4-state Potts model on the lattice of A15 chains, with J₁, J₂ and J₃

The infinite lattice of A15 chains has sites (0,2,−1), (2,−1,0), (2,1,0), (0,2,1), (−1,0,2), (1,0,2), repeated with periods (4,0,0), (0,4,0) and (0,0,4), with metric R² = x² + y² + z². Each site has one of 4 colours s, and H = Σ J δ(sᵢ, sⱼ), counting each pair once, with couplings labelled by symmetry class.

class | R² | example | pairs per site
1 | 4 | (2,−1,0) to (2,1,0) | 1
2 | 6 | (2,1,0) to (0,2,1) | 4
3 | 14 | (−2,1,0) to (1,0,2) | 8

Bound the ground-state energy per site, E₀, for (J₁, J₂, J₃) = (10, 4, 1), (8, 5, 2) and (−4, 3, −1).

With spatial averages P = ⟨δ(sᵢ, sⱼ)⟩, the energy per site is E = J₁P₁ + 4J₂P₂ + 8J₃P₃. An inequality that holds in every state of a small cluster can be averaged over all the cluster's symmetry images. That makes it a linear constraint on these moments in any configuration, periodic or not. Below, a, b, c, … are the values on a cluster's sites, in order, and brackets give the classes of their pairs. Each step adds a constraint that the last optimum violates, and minimizes E again. The steps were picked from a wider search, with the final certificate known.

For (10, 4, 1), E = 10P₁ + 16P₂ + 8P₃. Term by term, E ≥ 0 at the moments (P₁, P₂, P₃) = (0, 0, 0).
On the 5-site cluster a (2,−1,0), b (2,1,0), c (0,2,1), d (1,0,2), e (3,0,2) [ab, de in class 1; ad, ae, bc, bd, be, cd in 2; ac, ce in 3], unit weights give ⟨Σ N²⟩ = 5 + 4P₁ + 12P₂ + 4P₃ ≥ 4+1+1+1, or L₁ = −1 + 2P₁ + 6P₂ + 2P₃ ≥ 0. Here N is the total weight of the sites of one colour, and 4 integers with a given sum have the least Σ N² when as equal as possible. It was −1 at the last optimum; now linear programming gives E ≥ 8/3 at (0, 1/6, 0).
On the 5-site cluster a (0,2,−1), b (2,−1,0), c (2,1,0), d (0,2,1), e (−1,0,2) [ad, bc in 1; ac, cd, de in 2; ab, ae, bd, be, ce in 3], unit weights give ⟨Σ N²⟩ = 5 + 4P₁ + 6P₂ + 10P₃ ≥ 4+1+1+1, or L₂ = −1 + 2P₁ + 3P₂ + 5P₃ ≥ 0. It was −1/2; now E ≥ 3 at (0, 1/8, 1/8).
On a (0,2,−1), b (2,−1,0), c (2,1,0), d (0,2,1), e (−1,0,2), f (1,0,2) [ad, bc, ef in 1; ac, bf, cd, cf, de, df in 2; ab, ae, af, bd, be, ce in 3], unit weights give ⟨Σ N²⟩ = 6 + 6P₁ + 12P₂ + 12P₃ ≥ 4+4+1+1, or L₃ = −2 + 3P₁ + 6P₂ + 6P₃ ≥ 0. It was −1/2; now E ≥ 10/3 at (0, 1/12, 1/4).
The certificate is E − 10/3 = 2L₁ + (2/3)L₃ + 4P₁, in which no term is negative. From above, a search of periodic cells suggests colour 1 at (3,0,−2), (0,2,1), (2,1,4); colour 2 at (0,2,−1), (3,0,2), (2,3,4); colour 3 at (2,1,0), (1,0,2), (0,2,5); otherwise colour 4, with periods (4,0,0), (0,4,0), (0,0,8) (12-site cell). Per cell 0 of 12, 4 of 48 and 24 of 96 pairs are alike, which matches the optimum, so E₀ = 10/3.
Relative to the ordering energy (a uniformly random configuration’s energy minus this one’s), 17/2 − 10/3 = 31/6, the gap went 65%, 13%, 6.5%, 0, and dropping one constraint reopens it to 13% (L₁) or 6.5% (L₃). For general couplings the multipliers are J₂ − 2J₃ on L₁, (6J₃ − J₂)/3 on L₃ and J₁ − J₂ − 2J₃ on P₁. Varying J₃ alone, the proof holds for 2/3 ≤ J₃ ≤ 2. Below 2/3 the structure is beaten by colour 1 at (1,0,−2), (−2,−1,0), (2,5,0), (0,2,1), (3,0,2), (0,−2,3); colour 2 at (0,2,−1), (2,−1,0), (4,2,1), (−1,0,2), (1,4,2), (2,1,4); colour 3 at (−1,0,−2), (2,1,0), (−2,3,0), (0,−2,1), (5,0,2), (0,2,3); otherwise colour 4, with periods (4,4,4), (4,−4,4), (−4,4,4) (24-site cell), with moments (0, 0, 1/2). Above 2 it is beaten by colour 1 where 3x + 2y − 2z ≡ 0, 6 mod 12; colour 2 for 2, 8; colour 3 for 1, 3, 4, 5; otherwise colour 4 (18-site cell), with moments (0, 2/9, 1/9).

For (8, 5, 2), E = 8P₁ + 20P₂ + 16P₃. With L₁ to L₃, E ≥ 16/3 at (1/3, 0, 1/6).
The certificate is E − 16/3 = (8/3)L₃ + 4P₂. Take colour 1 where y ≡ 3 mod 4; colour 2 for 1; colour 3 for 2; otherwise colour 4 (6-site cell). Per cell 4 of 6, 0 of 24 and 0 of 48 pairs are alike, and the moments are (2/3, 0, 0), so E₀ = 16/3.
Relative to the ordering energy, 11 − 16/3 = 17/3, dropping one constraint reopens the gap to 24% (L₃).

For (−4, 3, −1), E = −4P₁ + 12P₂ − 8P₃. With L₁ to L₃, E ≥ −12 at (1, 0, 1).
On (2,−1,0), (2,1,0), (0,2,1) [ab in 1; bc in 2; ac in 3], weights −1, 1, 1 give ⟨Σ N²⟩ = 3 − 2P₁ + 2P₂ − 2P₃ ≥ 1, or L₄ = 1 − P₁ + P₂ − P₃ ≥ 0. It was −1; now E ≥ −8 at (0, 0, 1).
On (−2,−1,0), (0,2,1), (1,0,2) [bc in 2; ab, ac in 3], weights −1, 1, 1 give ⟨Σ N²⟩ = 3 + 2P₂ − 4P₃ ≥ 1, or L₅ = 1 + P₂ − 2P₃ ≥ 0. It was −1; now E ≥ −6 at (1/2, 0, 1/2).
On a (0,2,−1), b (2,−1,0), c (2,1,0), d (0,2,1), e (−1,0,2), with [ab] for δ(a, b), add these lines, whose means follow the arrows:
  −2[bc] → −2P₁
  2([ac] + [cd] + [de]) → 6P₂
  −([ab] + [ae] + [be]) − 2[bd] → −5P₃
Over 4⁵ states the least sum is −3, so L₆ = 3 − 2P₁ + 6P₂ − 5P₃ ≥ 0. It was −1/2; now E ≥ −16/3 at (2/3, 0, 1/3).
The certificate is E + 16/3 = (4/3)L₄ + (4/3)L₆ + (8/3)P₂. Take colour 1 where 2x + y + z ≡ 1, 3 mod 8; colour 2 for 0, 4; otherwise colour 3 (12-site cell). Per cell 8 of 12, 0 of 48 and 32 of 96 pairs are alike, which matches the optimum, so E₀ = −16/3.
Relative to the ordering energy, 16/3, the gap went 125%, 50%, 13%, 0, and dropping one constraint reopens it to 5.0% (L₄) or 13% (L₆). As P₁ = 2/3 − (5/3)L₄ + (1/3)L₆ − (1/3)P₂, any configuration within ε of E₀ has 2/3 − (5/4)ε ≤ P₁ ≤ 2/3 + (1/4)ε.

The searches whose results were kept took 0.5 s.